A ring of 17 squares around 1/6 of a flux quantum

· A · · · ·
B C D E F ·
G ○ ○ ○ H I
J K L ○ M ·
· N O P Q ·

A flux f = 1/6 threads the hole ○, and the lettered unit squares are field-free, with Neumann walls. Bound the lowest eigenvalue λ₁ of the continuum magnetic Laplacian.

Bounds, including those on the difference between two levels, are rounded outwards (lower ones down, upper ones up). Gaps and that difference come from the printed bounds.

For an upper bound, let ψ have constant modulus, and let its phase change only across the strips from the hole to the outside: D, E, G, M and P of length 1; AC, HI, KN and LO of length 2; JKL of length 3. They cross at right angles in K and L, and add like resistors, to Σ1/length = 22/3, so λ₁ ≤ (π/3)²/(17×22/3) ≤ 0.00880.

From below, split ψ into its means on the squares and a remainder, which costs at least π². That gives 1/λ₁ ≤ 1/a + 1/π², where a is the lowest level of the squares' graph Laplacian, with the phase π/3 on OP. Less 0.00495, that matrix has these Gaussian pivots:

square | neighbours | diagonal | pivot
A | C | 0.99505 | 0.995
B | C G | 1.99505 | 1.995
C | A B D | 2.99505 | 1.489
D | C E | 1.99505 | 1.323
E | D F | 1.99505 | 1.239
F | E H | 1.99505 | 1.188
G | B J | 1.99505 | 1.152
H | F I M | 2.99505 | 2.128
I | H | 0.99505 | 0.525
J | G K | 1.99505 | 1.107
K | J L N | 2.99505 | 2.092
L | K O | 1.99505 | 1.517
M | H Q | 1.99505 | 1.079
N | K O | 1.99505 | 1.361
O | L N P | 2.99505 | 1.058
P | O Q | 1.99505 | 1.050
Q | M P | 1.99505 | 5.5×10⁻⁵

All 17 are positive, so a > 0.00495 and λ₁ ≥ 0.00494. On Crouzeix–Raviart triangles of diameter h:

h | edges | Liu's bound | linear Ritz | gap/Ritz | time
1 | 118 | 0.00548 | 0.00689 | 20% | 20 ms
1/2 | 440 | 0.00583 | 0.00640 | 8.9% | 40 ms
1/4 | 1696 | 0.00598 | 0.00622 | 3.9% | 70 ms
1/8 | 6656 | 0.006051 | 0.006142 | 1.5% | 0.3 s

Given Liu's bound on a higher level, Lehmann–Goerisch with quartic elements encloses two.

f | graph bound | given | λ₁ | λ₂ | strips' bound
1/12 | 0.00122 | λ₃ ≥ 0.241 | 0.001525 to 0.001526 | 0.1764 to 0.1765 | π²/4488 ≤ 0.00220
1/6 | 0.00494 | λ₃ ≥ 0.273 | 0.006095 to 0.006096 | 0.1479 to 0.1480 | π²/1122 ≤ 0.00880
1/4 | 0.0110 | λ₃ ≥ 0.305 | 0.01368 to 0.01369 | 0.1210 to 0.1211 | 3π²/1496 ≤ 0.0198
1/3 | 0.0195 | λ₃ ≥ 0.334 | 0.02424 to 0.02425 | 0.09639 to 0.09641 | 2π²/561 ≤ 0.0352
5/12 | 0.0305 | λ₃ ≥ 0.356 | 0.03761 to 0.03762 | 0.07453 to 0.07454 | 25π²/4488 ≤ 0.0550
1/2 | 0.0417 | λ₃ ≥ 0.364 | 0.05038 to 0.05039 | 0.05892 to 0.05894 | 3π²/374 ≤ 0.0792

At f = 1/2 they avoid crossing by 0.00853 to 0.00856, and the lower quartic state has these probabilities, in percent and uncertified:

   ·  3.7    ·    ·    ·    ·
 5.8  3.6  1.3  0.1  0.4    ·
 8.0    ○    ○    ○  1.5  1.7
10.2 11.2 11.4    ○  3.9    ·
   · 11.5 10.8  8.6  6.3    ·